Saturation field of competing exchange on the square-hexagon-dodecagon lattice with centred dodecagons, J = (0.5, 1, −2, 0.4)

Spins 1/2 sit on the infinite square-hexagon-dodecagon lattice with centred dodecagons. Its 2D cell has 13 sites (A, B1 to B12), and B9(1,−1) is B9 shifted by (1,−1) cells. Each cell's 30 bonds form four symmetry classes:
class 1, J₁ = 0.5: B1–B3, B2–B9(1,−1), B4–B5, B6–B8(1,−1), B7–B12(0,−1), B10–B11(0,−1) (making dimers)
class 2, J₂ = 1: B1–B5, B2–B6, B3–B4, B7–B10, B8–B9, B11–B12 (making dimers)
class 3, J₃ = −2: B1–B2, B3–B7(1,0), B4–B8(1,0), B5–B11, B6–B10, B9–B12 (making dimers)
class 4, J₄ = 0.4: A–B1, A–B2, A–B3(−1,0), A–B4(−1,0), A–B5, A–B6, A–B7, A–B8, A–B9, A–B10, A–B11, A–B12 (spokes, making twelve-arm stars)
H = Σ J Sᵢ·Sⱼ − h Σ Sᶻᵢ counts each bond once, with ħ = 1. Bound h*, the least h at which the fully polarized state is a ground state.

Bounds are rounded outwards (lower ones down, upper ones up). Gaps come from the printed bounds.

Let p₁, p₂, p₃, p₄ average the singlet projector Π = 1/4 − S·S by class, and n average ν = 1/2 − Sᶻ. A cell's energy exceeds the polarized state's by −3p₁ − 6p₂ + 12p₃ − 4.8 p₄ + 13hn. Since 0 ≤ Πᵢⱼ ≤ νᵢ + νⱼ, and the antiferromagnetic couplings sum to 4.8 at A and 1.9 at B1, h* ≤ 4.8.

Give a magnon, or one flipped spin, the amplitudes u = 10, −1, −1, −1, −1, −1, −1, −1, −1, −1, −1, −1, −1 on A, B1, B2, B3, B4, B5, B6, B7, B8, B9, B10, B11, B12, changing sign with each step along the second axis. A bond's Π is then (Δu)²/2, and by class Σ(Δu)² is 4 × 2² = 16, 0, 0 and 12 × 11² = 1452. So h* ≥ (0.5 × 16 + 0.4 × 1452)/(2 × 112) = 92/35 > 2.628.

This optimized state lies below the polarized one for h under its entry, by interval arithmetic.
state | h* ≥
one magnon, with Bloch phases (120°, −120°) per cell | 2.634
A search for compact bound states of two, three or four magnons found none that beats one magnon.

Spread the coefficients of −3p₁ − 6p₂ + 12p₃ − 4.8 p₄ + 13hn over a cluster to make an operator W, perhaps with added terms whose weights cancel over equivalent places. If W ≥ 0, then summing its symmetry copies shows that no state lies below the polarized one, so h* ≤ h. Here are two of 24 clusters tried with tuned weights, each the best trade-off of bound and simplicity in its size range:
I, a class-2 bond with four of its five neighbours and one further site: B1, B5, B3, B4, A(1,0), B2, B11
II, a class-1 bond with two of its six neighbours and five further sites: B1, B3, B2, B7(1,0), B9(1,−1), B12(1,−1), A(1,−1), B8(1,−1), B11(1,−1)
The table has the best h at which a search by Newton's method certified each, to 0.001, with the number of free weights in brackets.
cluster | sites | equal weights | tuned weights | added pair terms | added three-site terms | gap relative to 2.634 | seconds
I | 7 | 3.093 | 2.647 (3) | 2.647 (5) | 2.647 (9) | 0.49% | 0.9
II | 9 | 2.849 | 2.635 (6) | 2.635 (18) | 2.635 (45) | 0.038% | 1

At h = 2.64, number the sites of II from 1 to 9 and share out these weights evenly:
Π, class 1, total −3: −1 over 1–2; −2 over 3–5, 4–6
Π, class 2, total −6: −6 over 5–8, 6–9
Π, class 3, total 12: 12.2 over 1–3, 2–4; −0.2 over 5–6
Π, class 4, total −4.8: −3.6 over 5–7, 6–7; −1.2 over 7–8, 7–9
ν, A sites, total 2.64: 2.64 over 7
ν, B sites, total 31.68: 1.6 over 1, 2; 1.58 over 3, 4; 21.9 over 5, 6; 6.6 over 8, 9
With 1 to 6 flipped spins, W's lowest levels are 0.0051, 0.033, 0.31, 1.0, 2.2, 4.0, and no other sector of flipped spins goes below the least of them. Interval Cholesky factorization proves W ≥ 0.0050 outside the polarized state, where it vanishes, so h* ≤ 2.64. The table's 2.635 comes from a separate certificate at that h, with the weights tuned to seven decimals.

The best upper bound is the table's entry for II with tuned weights, whose certificate isn't printed. So 2.634 ≤ h* ≤ 2.635. The two sides are only 0.001 apart.